Bosons with three-body repulsion on the fluorite lattice at filling 1

Each site of the infinite fluorite lattice (fcc A sites, bonded to B sites in all the tetrahedral holes) holds any number of bosons, n = b†b. An A site (1/3 of all) has 8 neighbours, and a B site has 4 neighbours.
H = −Σ_⟨ij⟩ K_ij + Σ u_i, with K_ij = b_i†b_j + h.c. and u = −3n(n − 1) + 10n(n − 1)(n − 2).
Bound e, the lowest energy per site at mean density ⟨n⟩ = 1.

Bounds and percentage ranges are rounded outwards (lower ends down, upper ends up). Gaps and other percentages come from the printed numbers.

Anderson's bound writes H as a sum of overlapping cluster Hamiltonians h, each at least its lowest level. A chemical potential handles the density: replacing u by v = u + 4.2n shifts e by 4.2. Each h conserves N = Σ n, so small N can be diagonalized (levels at or near the minimum are rounded down, to certified floors). For the tail of large N, h is bounded by a sum of one-site floors, since ±K_ij ≤ n_i + n_j.
A bond, from A to B, has h = −K₁₂ + (1/8)v₁ + ¼v₂. On |0, 2⟩, |1, 1⟩, |2, 0⟩ it is [0.6, −√2, 0; −√2, 1.575, −√2; 0, −√2, 0.3]. For N = 0…4 the lowest levels are 0, −0.246, −1.0745, −1.055, −0.268. For whole n the floor is 1.25n³ − 4.125n² + 2.4n ≥ 8n − 20.175 on A and 2.5n³ − 8.25n² + 5.8n ≥ 8n − 17.4 on B, so h ≥ 8N − 37.575, which is at least 2.425 from N = 5 on. So e ≥ −4.2 + 8/3 × (−1.0745) ≥ −7.066.

For the star of bonds around an A site, let h be u + 4.8n at the centre, plus the mean of 2u + 9.6n − 8K over its 8 neighbours. For N = 0…11 the lowest levels are 0, −0.353, −1.521, −2.307, −2.902, −3.341, −3.654, −3.857, −3.9571, −3.9563, −3.853, −3.641, and none is below −3.308 from there to N = 19. For whole n the floor is 10n³ − 33n² + 19.8n ≥ 9n − 30.4 on the centre and 2.5n³ − 8.25n² + 5.95n ≥ 9n − 19.1 on each of 8 tips, so h ≥ 9N − 183.2, which is at least −3.2 from N = 20 on. The stars add up to H with u replaced by u + 4.8n, so e ≥ −4.8 + 1/3 × (−3.9571) ≥ −6.120.

Trial states bound e from above. The best Gutzwiller product of one-site states that was found has probabilities P(0), P(1), … ≈ 0.218, 0.412, 0.358, 0.012, <0.001, … with |⟨b⟩| = 0.96 on A, and 0.360, 0.366, 0.271, 0.003, <0.001, … with |⟨b⟩| = 0.86 on B. From its unrounded amplitudes, on-site energy −1.5278 and hopping −4.4026 give e ≤ −5.930. Products of clusters of 2 and 1 sites, holding 1/8 of the bonds, give −5.938. Those of 4 sites, holding 5/16 of the bonds, give −5.951.

In the table, a cluster's bonds first have equal weights within a class, each with its share of its ends. Then each u, n and bond gets its own weight. The chemical potential is optimized for every entry. Sectors up to the listed N (lower for a row's smaller clusters) are certified one by one, on symmetric states, which hold the lowest level by Perron–Frobenius. Gaps from the reweighted bounds to −5.951 are relative to T = 4.42, the size of the hopping energy in the cluster product.
clusters | sites | N ≤ | states in the largest sector | e ≥ (equal) | e ≥ (reweighted) | gap | seconds
bonds | 2 | 24 | 25 | −7.062 | −7.062 | 25% | 0.1
4-rings | 4 | 10 | 91 | −6.406 | −6.406 | 10% | 0.1
two 4-rings on one bond | 6 | 15 | 7872 | −6.278 | −6.257 | 6.9% | 4
stars | 9, 5 | 22 | 3262 | −6.184 | −6.120 | 3.8% | 3

Once averaged over the lattice's symmetries, a state has the same ⟨n⟩, ⟨u⟩ and ⟨K⟩ throughout each class, and reweighting exploits that. The optimum of the equally weighted stars has these uncertified averages:
part | averages | its best share of the class's u or K
α: 1 A site of degree 8 | ⟨n⟩ = 1.18, ⟨u⟩ = −1.69 | 0.99
β: 8 B sites of degree 1 | ⟨n⟩ = 0.87, ⟨u⟩ = −1.34 | 1.00
8 bonds α–β | ⟨K⟩ = 1.70 | 1.00
γ: 1 B site of degree 4 | ⟨n⟩ = 0.96, ⟨u⟩ = −1.55 | <0.01
δ: 4 A sites of degree 1 | ⟨n⟩ = 1.26, ⟨u⟩ = −1.92 | 0.01
4 bonds γ–δ | ⟨K⟩ = 1.84 | <0.01
After reweighting, and leaving out any cluster whose bonds get almost no weight, ⟨u⟩ = −1.69 on A sites, ⟨u⟩ = −1.43 on B sites and ⟨K⟩ = 1.73 on bonds. Leaving the weights of n, of u or of the bonds unoptimized gives −6.171, −6.173 or −6.175. With all weights free, also making equivalent sites agree on every P(n) up to n = 4 gives −6.119. Thus −6.119 ≤ e ≤ −5.951, and the Gutzwiller bound is too high by 0.47% to 4.3% of T.

With the hopping scaled by s, using reweighted stars:
s | e ≥ | Gutzwiller e ≤ | its largest |⟨b⟩|
1/4 | −3.166 | −3.086 | 0.70
1/2 | −3.949 | −3.863 | 0.89
3/4 | −4.995 | −4.856 | 0.93
5/4 | −7.290 | −7.051 | 0.98
3/2 | −8.491 | −8.206 | 0.99
2 | −10.958 | −10.588 | 1.02
As e is concave in s, the true hopping energy at s = 1 is at least (−10.958 + 5.951)/1 = −5.007 and at most (−5.951 + 3.949)/0.5 = −4.004.